Magnetization steps of spins 1 on a triangulated polyhedron with 12 vertices

All 12 sites have spin s = 1. H = Σ J Sᵢ·Sⱼ over 30 bonds:
J = 1 on the path 1–2–…–12, 1–3, 1–4, 1–5, 2–5, 2–6, 2–7, 3–7, 3–8, 3–9, 4–9, 4–10, 5–10, 5–12, 6–11, 6–12, 7–11, 8–11, 9–11, 10–12
Bound the lowest energy E(S) of each total spin. With M the total Sᶻ, which M are provably the ground state's in H − hM?

Bounds on E(S) are rounded outwards (lower ones down, upper ones up). Gaps, steps and percentages come from the printed numbers.

The polarized state has E(12) = 30×1 = 30. A magnon Σ uᵢS⁻ᵢ lowers this by ε if εuᵢ = Σⱼ J sⱼ(uᵢ − uⱼ). Here Σⱼ J sⱼ is 4 on {1,8,12}, 5 on {2,4,6,7,9,10} and 6 on {3,5,11}, which leads to ε(ε − 3)(ε − 5)(ε − 6)⁴(ε − 8)(ε² − 10ε + 19)² = 0. The largest ε is 8. With each spin split into 2s spins 1/2, magnons are bosons whose hard cores and SᶻSᶻ repulsion (J > 0) only raise the energy, so E(12 − k) ≥ 30 − 8k, and ε is the saturation field. A mode with this ε has u = 1 on {1,2,4,6…10,12} and −3 on {3,5,11}.

For S = 6, split H − (50/11)M into solvable pieces and their symmetry images, whose minima add up to a lower bound. S(A) sums the spins on the sites A, and a ⊗ b → c gives the sizes of two spins and of their sum. M′ is a piece's own M:
  (1/11) S₁·S₂ − (2/11)M′ is least at 1 ⊗ 1 → 1: (1/11)×(−1) − (2/11)×1 = −3/11; likewise S₁·S₄, S₆·S₁₂, S₇·S₈, S₈·S₉ and S₁₀·S₁₂
  (1/11) S₃·S(1,2,4,7,8,9) is least at 1 ⊗ 6 → 5: (1/11)×(−7) = −7/11; likewise S₅·S(1,2,4,6,10,12) and S₁₁·S(6…10,12)
  (5/22) S(1,2,3)² − (10/11)M′ is least at spin 1: (5/22)×2 − (10/11)×1 = −5/11 [12 images]
  (5/22) S(2,3,7)² − (5/11)M′ is least at spin 0: (5/22)×0 − (5/11)×0 = 0; likewise S(2,5,6)², S(3,4,9)², S(4,5,10)², S(6,7,11)² and S(9,10,11)²
  (3/11) S(2,6,7)² − (18/11)M′ is least at spin 2: (3/11)×6 − (18/11)×2 = −18/11; likewise S(4,9,10)²
Bonds in several pieces get their full J: 2×5/11 + 1/11 = 1 on 1–2, 1–3, 2–3; 6/11 + 5/11 = 1 on 2–6 (and bonds equivalent by symmetry). The pieces' fields total 4×10/11 + 2×2/11 = 4 on 1, 8, 12; 18/11 + 2×10/11 + 2×5/11 + 2/11 = 50/11 on 2, 4, 6, 7, 9, 10; 4×10/11 + 2×5/11 = 50/11 on 3, 5, 11. The field missing on single spins costs at most 3×(6/11)×1 = 18/11. Subtract the squares' s(s+1) terms, 306/11. The sum is −6×3/11 − 3×7/11 − 12×5/11 − 2×18/11 − 18/11 − 306/11 = −459/11, so at M = S, E(S) ≥ −459/11 + (50/11)S.

A moment bound minimizes ⟨H⟩ requiring only ⟨O†O⟩ ≥ 0 for spin polynomials O of a given degree, and that S² acts as S(S+1) in the moments used. From degree 2 it also uses two facts about a sector's lowest state: ⟨[H, Sᵢ·Sⱼ×Sₖ]⟩ = 0, and ⟨[O, [H, O]]⟩ ≥ 0 for O = Σ c Sᵢ·Sⱼ. At S = 6 the sizes are 11 (<0.1 s) and 245 (0.3 s) moments. Certified bounds on E(S), with the pieces retuned for each S:
S | multiplets | magnons ≥ | pieces ≥ | degree 1 ≥ | degree 2 ≥ | trial ≤
11 | 11 | 22.000 | 21.306 | 7.999 | 21.770 | 22.000
10 | 66 | 14.000 | 12.612 | 0.666 | 14.205 | 14.468
9 | 274 | 6.000 | 3.931 | −6.001 | 7.305 | 7.611
8 | 869 | −2.000 | −2.572 | −12.001 | 1.079 | 1.374
7 | 2211 | −10.000 | −8.572 | −15.954 | −4.461 | −4.240
6 | 4642 | −18.000 | −14.455 | −19.313 | −9.260 | −9.169
5 | 8162 | −26.000 | −19.000 | −22.080 | −12.508 | −12.033
4 | 12,078 | −34.000 | −22.000 | −24.255 | −15.106 | −14.462
3 | 14,938 | −42.000 | −25.000 | −25.842 | −17.097 | −16.441
2 | 15,026 | −50.000 | −27.000 | −26.842 | −18.484 | −17.679
1 | 11,298 | −58.000 | −29.000 | −27.254 | −19.270 | −18.414
0 | 4213 | −66.000 | −30.000 | −26.851 | −19.451 | −18.722

Relative to the spectrum's width, about 30 + 18.722 = 48.722, the worst gaps to the trial energies are 97.0% for magnons (at S = 0), 23% for pieces (at S = 0), 29% for degree 1 (at S = 11) and 1.8% for degree 2 (at S = 1).

M = S is lowest wherever its trial energy − hS is below the lower bound − hS′ of every other spin S′. That proves these steps below saturation:
  M = 6 between h = −9.169 + 12.508 = 3.339 and −4.461 + 9.169 = 4.708
  M = 7 between h = −4.24 + 9.26 = 5.02 and 1.079 + 4.24 = 5.319
  M = 8 between h = 1.374 + 4.461 = 5.835 and 7.305 − 1.374 = 5.931
  M = 9 between h = 7.611 − 1.079 = 6.532 and 14.205 − 7.611 = 6.594
  M = 10 between h = 14.468 − 7.305 = 7.163 and 22 − 14.468 = 7.532
  M = 11 between h = 22 − 14.205 = 7.795 and 30 − 22 = 8
The widest of these, at 1/2 of the full M, spans 17% of the saturation field. The table leaves M = 0, 1, 2, 3, 4 and 5 undecided.